Frustrating spins 1/2 on an 8-site fragment of the triangular lattice

All 8 sites have spin s = 1/2. H = Σ J Sᵢ·Sⱼ over 12 bonds:
J = 1 on 1–3, 2–3, 3–5, 4–5, 4–6, 5–7, 6–7, 7–8
J = x on 1–2, 3–4, 4–7, 5–8
As x rises from 0, bound the first point x* at which the ground state's total spin changes.

Bounds are rounded outwards (lower ones down, upper ones up), and the intercepts and slopes of the states' lines are rounded up. Percentages come from the printed bounds.

Write H = A + xB. For x ≤ 0, Lieb–Mattis applies to the sublattices {1,2,5,6,8} and {3,4,7}, of spins 5×1/2 = 5/2 and 3×1/2 = 3/2, so S = 1. Let E be the lowest energy with S = 1, and F that of the other 4 sectors. Certified diagonalization (<0.1 s) gives, at x = 0:
S | multiplets | energy ≥ | slope ⟨B⟩ ≤
0 | 14 | −3.174 | 0.662
1 | 28 | −3.340 | 0.806
2 | 20 | −2.251 | 0.719
3 | 7 | −0.493 | 0.853
4 | 1 | 1.999 | 1.001

Split B into solvable pieces, with S(…) summing spins:
  S₄·S(3,7) ≥ −(1/2)×(1 + 1) = −1
  S₁·S₂ ≥ −(1/2)×(1/2 + 1) = −0.75
  S₅·S₈ ≥ −(1/2)×(1/2 + 1) = −0.75
So B ≥ −1 − 0.75 − 0.75 = −2.5. By Weyl, F ≥ −3.174 − 2.5x while E's state at x = 0 gives E ≤ −3.339 + 0.806x, so x* ≥ 0.165/3.306 ≥ 0.0499.

E and F are concave, so they lie above their chords and below their states' lines ⟨A⟩ + x⟨B⟩. The spin holds while one of E's lines is under F's chords, and has changed once one of F's lines is under E's chords. A coarse scan first finds the spin changed at x = 1, so start there.
x = 1: E ≥ −2.768 with line −2.629 − 0.138x, and F ≥ −3.001 (S = 0) with line −0.725 − 2.274x.
  −3.339 + 0.806x minus F's chord is −0.165 at 0 and 0.468 at 1, so x* ≥ 1×0.165/0.633 ≥ 0.26.
  −0.725 − 2.274x minus E's chord is 2.615 at 0 and −0.231 at 1, so x* ≤ 1×2.615/2.846 ≤ 0.92.
x = 0.5: E ≥ −2.968 with line −3.295 + 0.658x, and F ≥ −2.874 (S = 0) with line −3.138 + 0.529x.
  [0, 0.5] is safe: at worst, at 0.5, −2.966 < −2.874.
  −3.295 + 0.658x minus F's chord is −0.092 at 0.5 and 0.364 at 1, so x* ≥ 0.5 + 0.5×0.092/0.456 ≥ 0.60.
x = 0.8: E ≥ −2.802 with line −3.119 + 0.397x, and F ≥ −2.878 (S = 0) with line −2.469 − 0.509x.
  −3.295 + 0.658x minus F's chord is −0.092 at 0.5 and 0.1094 at 0.8, so x* ≥ 0.5 + 0.3×0.092/0.2014 ≥ 0.637.
  −2.469 − 0.509x minus E's chord is 0.2445 at 0.5 and −0.0742 at 0.8, so x* ≤ 0.5 + 0.3×0.2445/0.3187 ≤ 0.731.
x = 0.7: E ≥ −2.849 with line −3.211 + 0.52x, and F ≥ −2.831 (S = 0) with line −2.536 − 0.42x.
  [0.5, 0.7] is safe: at worst, at 0.7, −2.847 < −2.831.
  −3.211 + 0.52x minus F's chord is −0.016 at 0.7 and 0.083 at 0.8, so x* ≥ 0.7 + 0.1×0.016/0.099 ≥ 0.7161.
  −2.536 − 0.42x minus E's chord is 0.019 at 0.7 and −0.07 at 0.8, so x* ≤ 0.7 + 0.1×0.019/0.089 ≤ 0.7214.
x = 0.725: E ≥ −2.8354 with line −3.1935 + 0.494x, and F ≥ −2.8415 (S = 0) with line −2.5214 − 0.4413x.
  −3.1935 + 0.494x minus F's chord is −0.0167 at 0.7 and 0.00615 at 0.725, so x* ≥ 0.7 + 0.025×0.0167/0.02285 ≥ 0.7182.
  −2.5214 − 0.4413x minus E's chord is 0.01869 at 0.7 and −0.0059425 at 0.725, so x* ≤ 0.7 + 0.025×0.01869/0.0246325 ≤ 0.7190.

So 0.7182 ≤ x* ≤ 0.7190. The width is 0.11% of the lower end, and Weyl's bound reached 6.9% of that end. To first order in x, S = 0 would cross at (−3.174 + 3.34)/(0.806 − 0.662) ≈ 1.15. Classical spins start to cant near 0.500. Further diagonalization finds a ground state with S = 0 at x = 0.721, 1, 1.5, 2, 3, 5 and 10.